Extinction rate of a population with double branching

Each site of an infinite chain is empty (0) or holds a particle (1). Strings of adjacent sites change as follows:
1 → 0 at rate 1
010 → 111 at rate 0.25
Bound the gap α above the empty state: the supremum of the rates at which the mean particle number decays exponentially from every finite start.

Bounds are rounded outwards (lower ones down, upper ones up). Percentages come from the printed bounds.

Let [w] count the occurrences of a pattern w, with * for any site, and let a prime denote the expected rate of change. Empty sites can be eliminated, as in [10] = [1] − [11]. Then
[1]′ = −0.5[1] − [11] + 0.5[111]
[11]′ = 0.5[1] − 3[11] + 0.5[1*1] − 0.25[1*11] − 0.25[11*1] + 0.5[1111]
[111]′ = 0.25[1] − 0.5[11] + 0.5[1*1] − 3.25[111] − 0.5[11*11] + 0.5[11111]

Lower bounds. These equations need not close. It is enough to find a combination F, at least a multiple of the particle number, with F′ ≤ −γF in every finite configuration; then α ≥ γ.
- F = [1] has F′ = −0.5[1] − [11] + 0.5[111]. On the configurations 1, 11, 101, 111, 1001, 1011, 1101, 1111, −F′/F is 0.50, 1.00, 0.50, 1.00, 0.50, 0.83, 0.83, 1.00. In general −F′ − 0.5F = 0.5[11] + 0.5[011] ≥ 0, so α ≥ 0.5.
- F = 15[1] − 4[11] = 11[1] + 4[01] has F′ = −9.5[1] − 3[11] − 2[1*1] + 7.5[111] + [1*11] + [11*1] − 2[1111]. On the configurations 1, 11, 101, 111, 1001, 1011, 1101, 1111, −F′/F is 0.63, 0.85, 0.70, 0.78, 0.63, 0.79, 0.79, 0.75. In general −F′ − 0.63F = 0.05[1] + 0.02[11] + 4.5[011] + [101] + [0011] + [0101] ≥ 0, so α ≥ 0.63.
- F = 15[1] − 7[11] + 2[111] = 10[1] + 3[01] + 2[010] has F′ = −10.5[1] + 5[11] − 2.5[1*1] + [111] + 1.75[1*11] + 1.75[11*1] − 3.5[1111] − [11*11] + [11111]. On the configurations 1, 11, 101, 111, 1001, 1011, 1101, 1111, −F′/F is 0.70, 0.70, 0.78, 0.70, 0.70, 0.72, 0.72, 0.70. In general −F′ − 0.69F = 0.065[1] + 0.085[010] + 0.035[111] + 0.75[0101] + 0.75[1010] + [01010] ≥ 0, so α ≥ 0.69.

Upper bounds. Ending the process once its particles span more than 3 sites only speeds the decay. The shapes 1, 11, 101, 111 then have the generator G = [[−1.25,0,0,0.25], [2,−2,0,0], [2,0,−2.5,0], [0,2,1,−3]]. The vector f = (25, 40, 28, 48) has −Gf = (19.25, 30, 20, 36) ≤ 0.770f, so α ≤ 0.770. Widths 2, 4, 6, 9, 12 with f optimized give 1.25, 0.7145, 0.70629, 0.705912, 0.705909 (the last in 4 s).

An F with F′ ≥ −γF likewise gives α ≤ γ. Linear programs over the patterns up to each length, verified in integers, give:
length | α ≥ | α ≤ | seconds
1 | 0.500 | 1.00 | 0.2
2 | 0.633 | 0.814 | 0.2
3 | 0.6987 | 0.730 | 0.2
4 | 0.70512 | 0.7110 | 0.2
5 | 0.705870 | 0.70688 | 0.3
6 | 0.705900 | 0.70611 | 0.7
8 | 0.705900 | 0.705920 | 25

So 0.705900 ≤ α ≤ 0.705909, a width of 0.0013% of the upper bound. Counts of single sites reach 71% of the upper bound.